An electron and a repulsive charge in a hard sphere with a trigonal field and a magnetic field

In atomic units and without spin, H = ½(p + A)² + 1/r + 30(x³ − 3xy²), with A = 2(−y, x, 0), in the continuum ball r < 1, with ψ = 0 at its wall. Enclose E, the lowest level with L_z ≡ 1 mod 3 and odd parity in z. Levels are counted within that sector.

Bounds are rounded outwards (lower ones and floors down, upper ones up). Gaps come from the printed numbers.

Split off U = 30(x³ − 3xy²) + 2(x² + y²), which is at least −30 in the ball. The rest, including 2L_z, separates, and local energies bound its first levels:
level | orbital (m) | at least | with U = −30
1 | 3d (1) | 20.23 | −9.77
2 | 4f (−2) | 21.92 | −8.08
3 | 5g (1) | 36.91 | 6.91
4 | 6h (−2) | 41.15 | 11.15
5 | 4d (1) | 45.38 | 15.38
6 | 7i (−5) | 46.60 | 16.60
7 | 5f (−2) | 52.11 | 22.11
8 | 6h (4) | 53.15 | 23.15
9 | 7i (1) | 58.60 | 28.60
10 | 8k (−2) | 65.26 | 35.26

Try f = r²(1 − r)Y(2, 1), where Y(ℓ, m) are normalized spherical harmonics with Condon–Shortley signs.
  (x³ − 3xy²)Y(2, 1) = r³[−(2√7/21)Y(3, −2) − (4√231/231)Y(5, 4) + (2√77/231)Y(5, −2)], and ⟨r³⟩ = 21/55.
  (x² + y²)Y(2, 1) = r²[(4/7)Y(2, 1) − (2√6/21)Y(4, 1)], and ⟨r²⟩ = 28/55.
With ⟨½p²⟩ = 18 and ⟨1/r⟩ = 3/2, E ≤ 18 + 1.5 + 2 + 32/55 ≤ 22.09, and the variance is 152.2. Temple's bound E ≥ ⟨H⟩ − variance/(ρ − ⟨H⟩) needs a floor ρ under level 2 but above ⟨H⟩, and −8.08 is too low.

To raise it, replace U by sU − 30(1 − s), so that every level rises with s. A floor ρ for one level then stays valid at larger s. There, each negative root of (H − ρ)v = μ(H − ρ)²v in a basis gives a floor ρ + 1/μ for one of the levels below (Lehmann). With 225 polynomials, and each s chosen beforehand from their Ritz values:
s | floor used | new floors, from level 1 | seconds, given the matrices
0.2 | 35.26 for level 10 | −3.82, −1.84, 12.94, 17.26, 21.43, 22.79, 28.27, 29.33, 34.67 | 0.02
0.35 | 34.67 for level 9 | 0.49, 2.92, 17.35, 21.82, 25.90, 27.42, 32.95, 33.99 | 0.01
0.5 | 32.95 for level 7 | 4.73, 7.71, 21.68, 26.36, 30.33, 32.04 | 0.01
0.6 | 30.33 for level 5 | 7.51, 10.91, 24.53, 29.38 | 0.01
0.75 | 29.38 for level 4 | 11.66, 15.69, 28.74 | 0.01
1 | 28.74 for level 3 | 18.48, 23.64 | 0.01
With ρ = 23.64 as the floor for level 2, the single function f gives E ≥ 22.082 − 152.2/1.558 ≥ −76. Four orthogonal functions, each normalized, do better:
function | row of H | row of H² | coefficient
r²(1 − r)Y(2, 1) | 22.082, 6.362, −3.112, −0.925 | 639.79, 865.66, −177.46, −153.98 | 10
r²(1 − r)(r − 7/10)Y(2, 1) | 6.362, 52.540, −1.930, −2.679 | 865.66, 4443.99, −227.33, −443.89 | −2
r³(1 − r)Y(3, −2) | −3.112, −1.930, 25.644, 11.418 | −177.46, −227.33, 1074.38, 2047.45 | 4
r³(1 − r)(r − 3/4)Y(3, −2) | −0.925, −2.679, 11.418, 65.458 | −153.98, −443.89, 2047.45, 8391.29 | −1
That mixture has ⟨H⟩ ≈ 2338.002/121 ≈ 19.322, ⟨H²⟩ ≈ 47074.85/121 ≈ 389.05 and variance 15.7, so 15.6 ≤ E ≤ 19.4.

Lehmann's lower bound is Temple's for the best mixture. Here it and Ritz's upper bound use polynomials in r, x, y and z that vanish at the wall, and Δ ≈ 5.16 is the distance to level 2.
degree | functions | Lehmann from 23.64 | Ritz | gap/Δ | seconds, given the matrices
3 | 1 | −76 | 23 | 19 | 0.002
4 | 3 | 14.6 | 19.6 | 0.97 | 0.003
5 | 6 | 16.3 | 19.0 | 0.52 | 0.003
6 | 11 | 17.2 | 18.8 | 0.31 | 0.003
7 | 18 | 18.40 | 18.56 | 0.031 | 0.004
9 | 39 | 18.450 | 18.487 | 0.0072 | 0.004
11 | 72 | 18.4813 | 18.4828 | 2.9e-4 | 0.005
13 | 120 | 18.48239 | 18.48272 | 6.4e-5 | 0.009
16 | 225 | 18.4827067 | 18.4827089 | 4.3e-7 | 0.03
The first floor, −8.08, is below E itself.

The best function has ⟨x³ − 3xy²⟩ ≈ −0.119 (f has 0) and ⟨x² + y²⟩ ≈ 0.313 (f has 0.291), and its largest weights are 0.6152 on Y(2, 1), 0.3656 on Y(3, −2), 0.0070 on Y(6, −5), 0.0051 on Y(5, 4) and 0.0050 on Y(4, 1) (uncertified).

Scaling the applied fields:
factor | steps in s | level 2's floor before | after | lower | upper
0.1 | 1 | 22.52 | 25.53 | 18.4276 | 18.4277
0.3 | 1 | 15.72 | 24.79 | 18.7545 | 18.7546
0.7 | 4 | 2.12 | 23.77 | 18.9636 | 18.9637
1 | 6 | −8.08 | 23.64 | 18.4827 | 18.4828
1.3 | 9 | −18.17 | 19.88 | 17.4887 | 17.4889